BC₂¹⁵⁺ as a symmetric line: a lower bound from the local energy of a Jastrow function, built term by term from a shortlist

Two electrons move around these fixed nuclei, with positions (x, y, z) in bohr:
  1: charge 5 at (0, 0, 0)
  2: charge 6 at (0, 0, 0.32)
  3: charge 6 at (0, 0, −0.32)
E is the ground-state energy. In atomic units, without the constant repulsion between the nuclei, H = −∇²/2 + V, where ∇ acts on the coordinates of both electrons, u is the distance between them, and V is 1/u plus the sum over electrons and nuclei of −(charge)/(distance). Write Δ for ∇².
A variational calculation with many Gaussians gives −97.327, a little above E (computed). The task is to prove a lower bound without a basis set.

Terms that are alike share a coefficient, and are written as sums:
  Σ is over all the nuclei
  Σ_A is over nucleus 1
  Σ_B is over nuclei 2 and 3
  Σ_K is over the pairs (1, 2) and (1, 3), 0.32 apart
  Σ_L is over the pair (2, 3), 0.64 apart
Inside a sum, a is an electron's distance from the first nucleus and b from the second. So |∇a| = 1 and Δa = 2/a, and c = ∇a·∇b is the cosine of the angle between the directions to the two nuclei. Also r² = x² + y² + z². A term for one electron stands for its sum over both.
Terms for both electrons depend on u and, inside a sum, on the electrons' distances a₁ and a₂ from the nucleus, on Hylleraas's coordinates s = a₁ + a₂ and t = a₁ − a₂, and on the scalar product h of their positions measured from it. In those terms p = a₁a₂, and c is instead h/p, the cosine of the angle between the electrons. Then
  |∇s|² = 2, |∇t|² = 2, |∇u|² = 2, |∇h|² = (s² + t²)/2, ∇s·∇t = 0, ∇s·∇u = s(1 − c)/u, ∇s·∇h = sc, ∇t·∇u = t(1 + c)/u, ∇t·∇h = −tc, ∇u·∇h = −u, Δs = 2s/p, Δt = −2t/p, Δu = 4/u, Δh = 0.

The local energy of φ = exp(−S) is
  W = Hφ/φ = V + ΔS/2 − |∇S|²/2.
For any state ψ, integration by parts gives ⟨ψ|H − W|ψ⟩ = ∫|∇ψ − ψ∇φ/φ|²/2 ≥ 0, so E ≥ inf W (Barta's inequality). Here S must be finite inside the region. It may have cusps, but no kink across a surface, which would add a delta function to W. W is concave in the coefficients of S, so optimizing them is a convex problem with one constraint for each configuration, and only a few constraints are active. Adding a multiple of f to S changes W at the rate Δf/2 − ∇S·∇f. It can raise the best bound by at most its coefficient times the sum of these rates, weighted by the active constraints' Lagrange multipliers. Limits are for ε → 0⁺. Where W diverges, the constraint is that its leading coefficient is not negative, and the rates are those of that coefficient. The rates use the printed coefficients. Multipliers and optimized values are only computed. The multipliers add up to 1, apart from those where W diverges, and negligible ones are left out. “Proved” means that W ≥ the bound was verified for all configurations by interval arithmetic on boxes, with 1/r as a coordinate far away, and with each pole bounded through its coefficient. In six dimensions that is costly, so only the last S is proved. To keep it affordable, the optimization holds the coefficient of each pole at a nucleus above 0.072, and that of 1/u above 0.15. The proved bound is rounded down, and the gaps and the final percentage come from the printed energies.

Start with S = α Σ_A(a) + β Σ_B(a), a product of orbitals on all the nuclei. W's poles at the nuclei must not be negative, so α ≥ 5 and β ≥ 6. But far away all the ∇a are parallel, so |∇S|² tends to at least 578, and the best bound is only −289. S needs each cusp only near its own nucleus.

The first new term comes from a scan of logarithms and reciprocals of sums over the nuclei, with constants sized from the charges and the variational calculation. Every candidate in turn is added, with all the coefficients roughly optimized, and one is picked by how much of the gap to the computed E it closes, with a penalty for its length. The other candidates shown are sampled afterwards, favouring those that gain, but leaving out any that beat it or nearly tie.

Round 1. About 70 candidates are tried for a term γf, including these:
  f = ln(1.5 Σ_A(exp(−5a)) + Σ_B(exp(−5a))).
  f = ln(Σ(1/(1 + a))), for which, with m for the sum, ∇m = Σ((−1/(1 + a)²)∇a), Δm = Σ(2/(1 + a)³ − 2/(a(1 + a)²)) and Δf = Δm/m − |∇m|²/m².
  f = 1/Σ(1/(1 + a)), for which, with m for the sum, ∇m = Σ((−1/(1 + a)²)∇a), Δm = Σ(2/(1 + a)³ − 2/(a(1 + a)²)) and Δf = 2|∇m|²/m³ − Δm/m².
With all the coefficients optimized again:
  f | best γ | bound
  ln(1.5 Σ_A(exp(−5a)) + Σ_B(exp(−5a))) | −1.4 | −100.4
  ln(Σ(1/(1 + a))) | −24 | −111.2
  1/Σ(1/(1 + a)) | 58 | −104.5
Keep ln(1.5 Σ_A(exp(−5a)) + Σ_B(exp(−5a))), so that S = α Σ_A(a) + β Σ_B(a) + γ ln(1.5 Σ_A(exp(−5a)) + Σ_B(exp(−5a))).
Refined further, the optimum has γ ≈ −1.41, β ≈ 1.09 and α ≈ −0.491, and before rounding gives inf W ≈ −100.5 (computed), which leaves a gap of 3.2 to the computed E.
At the optimum, the active constraints are:
  (1) electron 1 at (−0.14, 0.01, 0.26), 0.15 from nucleus 2; electron 2 at (0.15, 0, −0.26), 0.16 from nucleus 3; u ≈ 0.60: multiplier 1
  (2) electron 1 at (ε, 0, 0), on nucleus 1; electron 2 at (−0.3, 0, 1.8), 1.5 from nucleus 2; u ≈ 1.8: εW → α − 3.94γ − 5 (to three digits), multiplier 2.1

Later terms often gain nothing until others are there, so a larger search, which is not shown, first makes a shortlist. From about 260 simple terms, sized in the same way, it adds many to S, picking each to reduce the mean square of W's shortfall below a goal near the computed E. It then drops the least useful of them until eight are left, and repeats the adding and dropping twice more.
The later rounds go back to the S of round 1, and only decide in what order to add these terms, and when to stop. Each optimizes roughly with every unused one, then fully with the three that look best, and keeps the best of those. Their pairs are tried too, and the best pair is kept instead if it does clearly better and none of the three gains much alone. Only then are the pairs shown, without near-ties. A few other terms are drawn at random for comparison. They are never kept, and are left out if they nearly tie with the best of the three, or beat it.

Round 2. The shortlist has eight candidates for a term δf, and these look best:
  f = ln(5 Σ_A(exp(−12a)) + Σ_B(exp(−12a))).
  f = 1/Σ(a), for which, with m for the sum, ∇m = Σ((1)∇a), Δm = Σ(2/a) and Δf = 2|∇m|²/m³ − Δm/m².
  f = Σ_L(1/(0.1 + ab)), Δf = Σ_L(−2a/(b(0.1 + ab)²) − 2b/(a(0.1 + ab)²) − 2c/(0.1 + ab)² + 2a²/(0.1 + ab)³ + 2b²/(0.1 + ab)³ + 4abc/(0.1 + ab)³).
Others, for comparison:
  f = Σ_A(1/(0.3 + s)), Δf = Σ_A(4/(0.3 + s)³ − 2s/(p(0.3 + s)²)).
  f = ln(0.7 Σ_A(exp(−12a)) + Σ_B(exp(−12a))).
One term drawn for comparison is left out, because its weighted sum of rates is unreliable.
With all the coefficients optimized again:
  f | rates at (1), (2) | weighted sum | best δ | bound
  ln(5 Σ_A(exp(−12a)) + Σ_B(exp(−12a))) | 58, −12 | 33 | 0.017 | −100.1
  1/Σ(a) | 10, −2.4 | 5.0 | 0.078 | −100.1
  Σ_L(1/(0.1 + ab)) | 71, 0 | 71 | 0.0065 | −100.0
  Σ_A(1/(0.3 + s)) | 5.3, −0.22 | 4.8 | no gain (meaning under about 1% of what is left to gain)
  ln(0.7 Σ_A(exp(−12a)) + Σ_B(exp(−12a))) | −0.37, −11 | −23 | −0.0094 | −100.2
Keep Σ_L(1/(0.1 + ab)), so that S = α Σ_A(a) + β Σ_B(a) + γ ln(1.5 Σ_A(exp(−5a)) + Σ_B(exp(−5a))) + δ Σ_L(1/(0.1 + ab)).
Refined further, the optimum has δ ≈ 0.00685, γ ≈ −1.43, β ≈ 1.17 and α ≈ −0.579, and before rounding gives inf W ≈ −100.05 (computed), which leaves a gap of 2.7.
At the optimum, the active constraints are:
  (1) electron 1 at (−0.163, 0.001, 0.235), 0.18 from nucleus 2; electron 2 at (0.163, 0, −0.234), 0.18 from nucleus 3; u ≈ 0.57: multiplier 1
  (2) electron 1 at (ε, 0, 0), on nucleus 1; electron 2 at (−0.3, 0, 1.8), 1.5 from nucleus 2; u ≈ 1.8: εW → α − 3.94γ − 5 (to three digits), multiplier 2.4
  (3) electron 1 at (ε, 0, 0.32), on nucleus 2; electron 2 at (0.17, 0, −0.33), 0.17 from nucleus 3; u ≈ 0.67: εW → β − 3.72γ − 64δ − 6 (to three digits), multiplier 1.1

Round 3. The shortlist has seven candidates for a term ηf, and these look best:
  f = Σ_L(1/(0.03 + ab)), Δf = Σ_L(−2a/(b(0.03 + ab)²) − 2b/(a(0.03 + ab)²) − 2c/(0.03 + ab)² + 2a²/(0.03 + ab)³ + 2b²/(0.03 + ab)³ + 4abc/(0.03 + ab)³).
  f = Σ(u/(1 + s)), Δf = Σ(4/(u(1 + s)) − 2s(1 − c)/(u(1 + s)²) − 2su/(p(1 + s)²) + 4u/(1 + s)³).
  f = ln(Σ(1/(0.02 + a²))), for which, with m for the sum, ∇m = Σ((−2a/(0.02 + a²)²)∇a), Δm = Σ(8a²/(0.02 + a²)³ − 6/(0.02 + a²)²) and Δf = Δm/m − |∇m|²/m².
With all the coefficients optimized again:
  f | rates at (1), (2), (3) | weighted sum | best η | bound
  Σ_L(1/(0.03 + ab)) | 250, 0, −710 | −530 | −0.0025 | −99.70
  Σ(u/(1 + s)) | −10, −0.23, −0.24 | −11 | −0.030 | −99.75
  ln(Σ(1/(0.02 + a²))) | 25, 0, 0 | 25 | 0.036 | −99.49
Keep ln(Σ(1/(0.02 + a²))), so that S = α Σ_A(a) + β Σ_B(a) + γ ln(1.5 Σ_A(exp(−5a)) + Σ_B(exp(−5a))) + δ Σ_L(1/(0.1 + ab)) + η ln(Σ(1/(0.02 + a²))).
Refined further, the optimum has η ≈ 0.0347, δ ≈ 0.0109, γ ≈ −1.49, β ≈ 1.24 and α ≈ −0.679, and before rounding gives inf W ≈ −99.49 (computed), which leaves a gap of 2.2.
At the optimum, the active constraints are:
  (1) electron 1 at (−0.134, 0.003, 0.256), 0.15 from nucleus 2; electron 2 at (0.134, 0, −0.256), 0.15 from nucleus 3; u ≈ 0.58: multiplier 0.6
  (2) electron 1 at (0.08, 0, −0.01), 0.081 from nucleus 1; electron 2 at (−0.28, 0, 0.34), 0.28 from nucleus 2; u ≈ 0.50: multiplier 0.4
  (3) electron 1 at (ε, 0, 0.32), on nucleus 2; electron 2 at (0.28, 0, −0.31), 0.28 from nucleus 3; u ≈ 0.69: εW → β − 3.72γ − 64δ − 6 (to three digits), multiplier 0.92

Round 4. The shortlist has six candidates for a term ζf, and these look best:
  f = Σ(u/(1 + s)).
  f = Σ_L(1/(0.03 + ab)).
  f = ln(5 Σ_A(exp(−12a)) + Σ_B(exp(−12a))).
Others, for comparison:
  f = ln(Σ(1/(0.3 + a))), for which, with m for the sum, ∇m = Σ((−1/(0.3 + a)²)∇a), Δm = Σ(2/(0.3 + a)³ − 2/(a(0.3 + a)²)) and Δf = Δm/m − |∇m|²/m².
  f = Σ_A(t²u/(1 + s)³), Δf = Σ_A(4t²(2 + c)/(u(1 + s)³) + 4u/(1 + s)³ − 4t²u/(p(1 + s)³) + 6st²(c − 1)/(u(1 + s)⁴) − 6st²u/(p(1 + s)⁴) + 24t²u/(1 + s)⁵).
With all the coefficients optimized again:
  f | rates at (1), (2), (3) | weighted sum | best ζ | bound
  Σ(u/(1 + s)) | −9.0, −14, −0.24 | −11 | −0.025 | −99.23
  Σ_L(1/(0.03 + ab)) | 280, 130, −710 | −430 | −0.00073 | −99.33
  ln(5 Σ_A(exp(−12a)) + Σ_B(exp(−12a))) | 50, −15, −11 | 14 | 0.014 | −99.37
  ln(Σ(1/(0.3 + a))) | 2.38, 1.41, −1.85 | 0.29 | 0.18 | −99.45
  Σ_A(t²u/(1 + s)³) | 0.29, −1.3, 0 | −0.35 | −0.76 | −99.33
Keep Σ(u/(1 + s)), so that S = α Σ_A(a) + β Σ_B(a) + γ ln(1.5 Σ_A(exp(−5a)) + Σ_B(exp(−5a))) + δ Σ_L(1/(0.1 + ab)) + η ln(Σ(1/(0.02 + a²))) + ζ Σ(u/(1 + s)).
Refined further, the optimum has ζ ≈ −0.0248, η ≈ 0.0309, δ ≈ 0.0114, γ ≈ −1.49, β ≈ 1.25 and α ≈ −0.725, and before rounding gives inf W ≈ −99.24 (computed), which leaves a gap of 1.9.
At the optimum, the active constraints are:
  (1) electron 1 at (0.135, 0, 0.253), 0.15 from nucleus 2; electron 2 at (0.134, 0.001, −0.252), 0.15 from nucleus 3; u ≈ 0.51: multiplier 0.68
  (2) electron 1 at (0.073, 0.001, −0.004), 0.073 from nucleus 1; electron 2 at (0.279, 0, 0.458), 0.31 from nucleus 2; u ≈ 0.51: multiplier 0.28
  (3) electron 1 at (0.08, 0, −0.01), 0.081 from nucleus 1; electron 2 at (−0.27, 0, 0.35), 0.27 from nucleus 2; u ≈ 0.50: multiplier 0.04
  (4) electron 1 at (ε, 0, 0.32), on nucleus 2; electron 2 at (0.9/ε, 0, 0.4/ε), far away: εW → β − 3.72γ − 64δ − 6 (to three digits), multiplier 0.87

Round 5. The shortlist has five candidates for a term κf, and these look best:
  f = Σ(t²/((0.5 + s)²(0.5 + u))).
  f = ln(5 Σ_A(exp(−12a)) + Σ_B(exp(−12a))).
  f = Σ(t²/(0.3 + u)²), Δf = Σ(4/(0.3 + u)² − 4t²/(p(0.3 + u)²) − 8t²(2 + c)/(u(0.3 + u)³) + 12t²/(0.3 + u)⁴).
Others, for comparison:
  f = Σ_A(t²/((0.5 + s)(0.5 + u))).
  f = Σ_L(ln(a + b)), Δf = Σ_L(2/(a(a + b)) + 2/(b(a + b)) − 2(1 + c)/(a + b)²).
  f = Σ(t²/(1 + s)), Δf = Σ(4/(1 + s) − 4t²/(p(1 + s)) − 2st²/(p(1 + s)²) + 4t²/(1 + s)³).
With all the coefficients optimized again:
  f | rates at (1), (2), (3), (4) | weighted sum | best κ | bound
  Σ(t²/((0.5 + s)²(0.5 + u))) | 0.23, −9.3, −3.1, 0 | −2.6 | −0.090 | −99.08
  ln(5 Σ_A(exp(−12a)) + Σ_B(exp(−12a))) | 51, −26, −18, −11 | 17 | 0.019 | −98.99
  Σ(t²/(0.3 + u)²) | −4.8, −26, −3.4, 0 | −11 | −0.035 | −98.92
  Σ_A(t²/((0.5 + s)(0.5 + u))) | 1.9, −10, −5.1, 0 | −1.7 | −0.14 | −99.02
  Σ_L(ln(a + b)) | 0.175, −5.83, −5.10, 1.56 | −0.36 | no gain
  Σ(t²/(1 + s)) | 0.56, −8.2, −4.2, −3.0 | −4.7 | −0.10 | −99.09
Keep Σ(t²/(0.3 + u)²), so that S = α Σ_A(a) + β Σ_B(a) + γ ln(1.5 Σ_A(exp(−5a)) + Σ_B(exp(−5a))) + δ Σ_L(1/(0.1 + ab)) + η ln(Σ(1/(0.02 + a²))) + ζ Σ(u/(1 + s)) + κ Σ(t²/(0.3 + u)²).
Refined further, the optimum has κ ≈ −0.0343, ζ ≈ −0.0766, η ≈ 0.0513, δ ≈ 0.0135, γ ≈ −1.52, β ≈ 1.29 and α ≈ −0.762, and before rounding gives inf W ≈ −98.92 (computed), which leaves a gap of 1.6.
At the optimum, the active constraints are:
  (1) electron 1 at (0.04, 0.07, 0), 0.081 from nucleus 1; electron 2 at (−0.11, 0, 0.27), 0.12 from nucleus 2; u ≈ 0.32: multiplier 0.395
  (2) electron 1 at (0.23, 0, 0.27), 0.24 from nucleus 2; electron 2 at (0.23, 0, −0.27), 0.24 from nucleus 3; u ≈ 0.54: multiplier 0.35
  (3) electron 1 at (0.14, 0, 0.26), 0.15 from nucleus 2; electron 2 at (0.14, 0, −0.26), 0.15 from nucleus 3; u ≈ 0.52: multiplier 0.25
  (4) electron 1 at (0.02, 0.08, 0), 0.082 from nucleus 1; electron 2 at (0.38, 0, 0.42), 0.39 from nucleus 2; u ≈ 0.56: multiplier 0.005
  (5) electron 1 at (ε, 0, 0.32), on nucleus 2; electron 2 at (0.9/ε, 0, 0.4/ε), far away: εW → β − 3.72γ − 64δ − 6 (to three digits), multiplier 0.97

Round 6. The shortlist has four candidates for a term νf, and these look best:
  f = 1/Σ(a).
  f = ln(5 Σ_A(exp(−12a)) + Σ_B(exp(−12a))).
  f = Σ_L(1/(0.03 + ab)).
Others, for comparison:
  f = Σ_L((a − b)²), Δf = Σ_L(12 − 4a/b − 4b/a − 4c).
  f = Σ_K(1/(0.03 + ab)), Δf = Σ_K(−2a/(b(0.03 + ab)²) − 2b/(a(0.03 + ab)²) − 2c/(0.03 + ab)² + 2a²/(0.03 + ab)³ + 2b²/(0.03 + ab)³ + 4abc/(0.03 + ab)³).
  f = Σ_B(u/(0.3 + s)²), Δf = Σ_B(4/(u(0.3 + s)²) − 4s(1 − c)/(u(0.3 + s)³) − 4su/(p(0.3 + s)³) + 12u/(0.3 + s)⁴).
With all the coefficients optimized again:
  f | rates at (1), (2), (3), (4), (5) | weighted sum | best ν | bound
  1/Σ(a) | −12, 18, 9.0, −5.1, −1.1 | 2.7 | 0.074 | −98.79
  ln(5 Σ_A(exp(−12a)) + Σ_B(exp(−12a))) | −69.3, 105, 54.3, 1.89, −10.8 | 12 | 0.020 | −98.77
  Σ_L(1/(0.03 + ab)) | 140, 290, 310, 78, −710 | −450 | −0.0013 | −98.62
  Σ_L((a − b)²) | 2.39, 1.74, −0.246, 4.13, −1.28 | 0.27 | 0.13 | −98.90
  Σ_K(1/(0.03 + ab)) | −43, 710, 580, 22, −360 | 27 | no gain
  Σ_B(u/(0.3 + s)²) | −5.5, 7.3, 4.0, 0.55, 0 | 1.4 | 0.013 | −98.90
Keep Σ_L(1/(0.03 + ab)), so that S = α Σ_A(a) + β Σ_B(a) + γ ln(1.5 Σ_A(exp(−5a)) + Σ_B(exp(−5a))) + δ Σ_L(1/(0.1 + ab)) + η ln(Σ(1/(0.02 + a²))) + ζ Σ(u/(1 + s)) + κ Σ(t²/(0.3 + u)²) + ν Σ_L(1/(0.03 + ab)).
Refined further, the optimum has ν ≈ −0.00128, κ ≈ −0.04, ζ ≈ −0.081, η ≈ 0.0295, δ ≈ 0.0241, γ ≈ −1.5, β ≈ 1.36 and α ≈ −0.82, and before rounding gives inf W ≈ −98.62 (computed), which leaves a gap of 1.3.
At the optimum, the active constraints are:
  (1) electron 1 at (0.18, 0.01, 0.23), 0.20 from nucleus 2; electron 2 at (0.18, 0, −0.23), 0.20 from nucleus 3; u ≈ 0.46: multiplier 0.495
  (2) electron 1 at (0.08, 0, 0.01), 0.081 from nucleus 1; electron 2 at (−0.09, 0, 0.24), 0.12 from nucleus 2; u ≈ 0.29: multiplier 0.34
  (3) electron 1 at (0.29, 0, −0.28), 0.29 from nucleus 3; electron 2 at (0.29, 0, 0.28), 0.29 from nucleus 2; u ≈ 0.56: multiplier 0.11
  (4) electron 1 at (0, 0, 0.35), 0.030 from nucleus 2; electron 2 at (0.18, 0, −0.76), 0.48 from nucleus 3; u ≈ 1.1: multiplier 0.05
  (5) electron 1 at (0.08, 0, 0), 0.080 from nucleus 1; electron 2 at (0.06, 0, 0.8), 0.48 from nucleus 2; u ≈ 0.80: multiplier 0.005
  (6) electron 1 at (ε, 0, 0), on nucleus 1; electron 2 at (0.7/ε, 0, −0.7/ε), far away: εW → α − 3.94γ − 5 (to three digits), multiplier 0.18

Round 7. The shortlist has three candidates for a term τf:
  f = ln(5 Σ_A(exp(−12a)) + Σ_B(exp(−12a))).
  f = Σ(t²/((0.5 + s)²(0.5 + u))).
  f = 1/Σ(a).
Others, for comparison:
  f = Σ_B(u²/(0.2 + s + u)²), Δf = Σ_B(12/(0.2 + s + u)² − 8s(1 − c)/(0.2 + s + u)³ − 24u/(0.2 + s + u)³ − 4su²/(p(0.2 + s + u)³) + 12su(1 − c)/(0.2 + s + u)⁴ + 24u²/(0.2 + s + u)⁴).
  f = ln(0.2 Σ_A(exp(−6a)) + Σ_B(exp(−6a))).
  f = Σ_L(1/(0.01 + ab)), Δf = Σ_L(−2a/(b(0.01 + ab)²) − 2b/(a(0.01 + ab)²) − 2c/(0.01 + ab)² + 2a²/(0.01 + ab)³ + 2b²/(0.01 + ab)³ + 4abc/(0.01 + ab)³).
With all the coefficients optimized again:
  f | rates at (1), (2), (3), (4), (5), (6) | weighted sum | best τ | bound
  ln(5 Σ_A(exp(−12a)) + Σ_B(exp(−12a))) | 78, −72, 130, −180, 6.4, −12 | 17 | 0.017 | −98.48
  Σ(t²/((0.5 + s)²(0.5 + u))) | 2.7, 0.80, 4.0, −15, −7.1, 0 | 1.3 | 0.14 | −98.55
  1/Σ(a) | 13.7, −18.2, 18.2, 1.63, −8.54, −2.44 | 2.2 | 0.034 | −98.58
  Σ_B(u²/(0.2 + s + u)²) | 1.6, −0.25, 1.2, −6.9, −1.3, 0 | 0.49 | 0.064 | −98.60
  ln(0.2 Σ_A(exp(−6a)) + Σ_B(exp(−6a))) | 13, −27, 49, −98, 37, −2.4 | −2.5 | −0.026 | −98.58
  Σ_L(1/(0.01 + ab)) | 390, 150, 300, −1200, 51, 0 | 220 | no gain
Keep ln(5 Σ_A(exp(−12a)) + Σ_B(exp(−12a))), so that S = α Σ_A(a) + β Σ_B(a) + γ ln(1.5 Σ_A(exp(−5a)) + Σ_B(exp(−5a))) + δ Σ_L(1/(0.1 + ab)) + η ln(Σ(1/(0.02 + a²))) + ζ Σ(u/(1 + s)) + κ Σ(t²/(0.3 + u)²) + ν Σ_L(1/(0.03 + ab)) + τ ln(5 Σ_A(exp(−12a)) + Σ_B(exp(−12a))).
Refined further, the optimum has τ ≈ 0.016, ν ≈ −0.00107, κ ≈ −0.0355, ζ ≈ −0.0872, η ≈ 0.0285, δ ≈ 0.0212, γ ≈ −1.54, β ≈ 1.27 and α ≈ −0.758, and before rounding gives inf W ≈ −98.48 (computed), which leaves a gap of 1.2.
At the optimum, the active constraints are:
  (1) electron 1 at (0.21, 0, 0.22), 0.23 from nucleus 2; electron 2 at (0.21, 0, −0.22), 0.23 from nucleus 3; u ≈ 0.44: multiplier 0.41
  (2) electron 1 at (0, 0.097, −0.001), 0.097 from nucleus 1; electron 2 at (0.207, 0, 0.197), 0.24 from nucleus 2; u ≈ 0.30: multiplier 0.35
  (3) electron 1 at (0.095, 0, 0), 0.095 from nucleus 1; electron 2 at (0.033, 0.085, 0.285), 0.098 from nucleus 2; u ≈ 0.30: multiplier 0.09
  (4) electron 1 at (−0.11, 0, 0), 0.11 from nucleus 1; electron 2 at (0.11, 0, 0), 0.11 from nucleus 1; u ≈ 0.22: multiplier 0.08
  (5) electron 1 at (0.007, 0, 0.352), 0.033 from nucleus 2; electron 2 at (0.096, 0, 0.005), 0.096 from nucleus 1; u ≈ 0.36: multiplier 0.07

Round 8. The shortlist has two candidates for a term ξf:
  f = Σ(t²/((0.5 + s)²(0.5 + u))).
  f = 1/Σ(a).
Others, for comparison:
  f = z²/(0.1 + r²), Δf = 2/(0.1 + r²) − 14z²/(0.1 + r²)² + 8r²z²/(0.1 + r²)³.
  f = Σ_B(1/(0.01 + a²)), Δf = Σ_B(8a²/(0.01 + a²)³ − 6/(0.01 + a²)²).
With all the coefficients optimized again:
  f | rates at (1), (2), (3), (4), (5) | weighted sum | best ξ | bound
  Σ(t²/((0.5 + s)²(0.5 + u))) | 3.4, 1.9, −1.5, 9.4, −26 | 0.86 | 0.10 | −98.43
  1/Σ(a) | 16, 0.79, −8.5, −7.3, −8.5 | 4.9 | 0.063 | −98.24
  z²/(0.1 + r²) | −1.1, 9.1, 3.4, 18, −9.7 | 3.8 | 0.043 | −98.37
  Σ_B(1/(0.01 + a²)) | 1450, 860, 57.8, 495, −16600 | −220 | no gain
Keep 1/Σ(a), so that S = α Σ_A(a) + β Σ_B(a) + γ ln(1.5 Σ_A(exp(−5a)) + Σ_B(exp(−5a))) + δ Σ_L(1/(0.1 + ab)) + η ln(Σ(1/(0.02 + a²))) + ζ Σ(u/(1 + s)) + κ Σ(t²/(0.3 + u)²) + ν Σ_L(1/(0.03 + ab)) + τ ln(5 Σ_A(exp(−12a)) + Σ_B(exp(−12a))) + ξ/Σ(a).
Refined further, the optimum has ξ ≈ 0.0651, τ ≈ 0.0237, ν ≈ −0.000661, κ ≈ −0.0394, ζ ≈ −0.0957, η ≈ 0.0149, δ ≈ 0.0152, γ ≈ −1.53, β ≈ 1.2 and α ≈ −0.528, and before rounding gives inf W ≈ −98.24 (computed), which leaves a gap of 0.91.
At the optimum, the active constraints are:
  (1) electron 1 at (0.24, 0, 0.33), 0.24 from nucleus 2; electron 2 at (0.24, 0, −0.33), 0.24 from nucleus 3; u ≈ 0.66: multiplier 0.4
  (2) electron 1 at (0.026, 0.073, 0.285), 0.085 from nucleus 2; electron 2 at (0.088, 0, 0.019), 0.090 from nucleus 1; u ≈ 0.28: multiplier 0.24
  (3) electron 1 at (−0.03, 0.1, 0.14), 0.17 from nucleus 1; electron 2 at (0.11, 0, −0.14), 0.18 from nucleus 1; u ≈ 0.33: multiplier 0.24
  (4) electron 1 at (0.09, 0, 0.03), 0.095 from nucleus 1; electron 2 at (−0.1, 0, 0.14), 0.17 from nucleus 1; u ≈ 0.22: multiplier 0.11
  (5) electron 1 at (0, 0, 0.346), 0.026 from nucleus 2; electron 2 at (0, 0, −0.346), 0.026 from nucleus 3; u ≈ 0.69: multiplier 0.01
  (6) electron 1 at (ε, 0, 0), on nucleus 1; electron 2 at (0.7/ε, 0, −0.7/ε), far away: εW → α − 3.94γ − 11.9τ − 2.44ξ − 5 (to three digits), multiplier 0.17

Round 9. The shortlist has one candidate for a term θf:
  f = Σ(t²/((0.5 + s)²(0.5 + u))).
Others, for comparison:
  f = Σ_A(t²/((0.5 + s)²(0.5 + u))).
  f = z²/(0.01 + r²), Δf = 2/(0.01 + r²) − 14z²/(0.01 + r²)² + 8r²z²/(0.01 + r²)³.
With all the coefficients optimized again:
  f | rates at (1), (2), (3), (4), (5), (6) | weighted sum | best θ | bound
  Σ(t²/((0.5 + s)²(0.5 + u))) | 4.4, −3.1, 1.8, 7.0, −61, 0 | 1.6 | 0.092 | −98.16
  Σ_A(t²/((0.5 + s)²(0.5 + u))) | 1.0, −0.97, 3.3, 3.6, 1.2, 0 | 1.4 | 0.053 | −98.21
  z²/(0.01 + r²) | 2.9, 36, −32, 18, −39, 0 | 3.7 | no gain
Keep Σ(t²/((0.5 + s)²(0.5 + u))), so that S = α Σ_A(a) + β Σ_B(a) + γ ln(1.5 Σ_A(exp(−5a)) + Σ_B(exp(−5a))) + δ Σ_L(1/(0.1 + ab)) + η ln(Σ(1/(0.02 + a²))) + ζ Σ(u/(1 + s)) + κ Σ(t²/(0.3 + u)²) + ν Σ_L(1/(0.03 + ab)) + τ ln(5 Σ_A(exp(−12a)) + Σ_B(exp(−12a))) + ξ/Σ(a) + θ Σ(t²/((0.5 + s)²(0.5 + u))).
Refined further, the optimum has θ ≈ 0.0925, ξ ≈ 0.0725, τ ≈ 0.026, ν ≈ −0.000499, κ ≈ −0.0679, ζ ≈ −0.103, η ≈ 0.0126, δ ≈ 0.0126, γ ≈ −1.55, β ≈ 1.16 and α ≈ −0.516, and before rounding gives inf W ≈ −98.16 (computed), which leaves a gap of 0.83.

With the coefficients rounded one at a time, optimizing the rest again, and with room left for the interval arithmetic,
  S = −0.525 Σ_A(a) + 1.162 Σ_B(a) − 1.545 ln(1.5 Σ_A(exp(−5a)) + Σ_B(exp(−5a))) + 0.013 Σ_L(1/(0.1 + ab)) + 0.015 ln(Σ(1/(0.02 + a²))) − 0.1 Σ(u/(1 + s)) − 0.07 Σ(t²/(0.3 + u)²) − 0.0005 Σ_L(1/(0.03 + ab)) + 0.024 ln(5 Σ_A(exp(−12a)) + Σ_B(exp(−12a))) + 0.07/Σ(a) + 0.09 Σ(t²/((0.5 + s)²(0.5 + u)))
is proved to give E ≥ −98.23. Without the electrons' repulsion the energy would be −100.87 (computed), so the bound recovers about 75% of what the repulsion adds.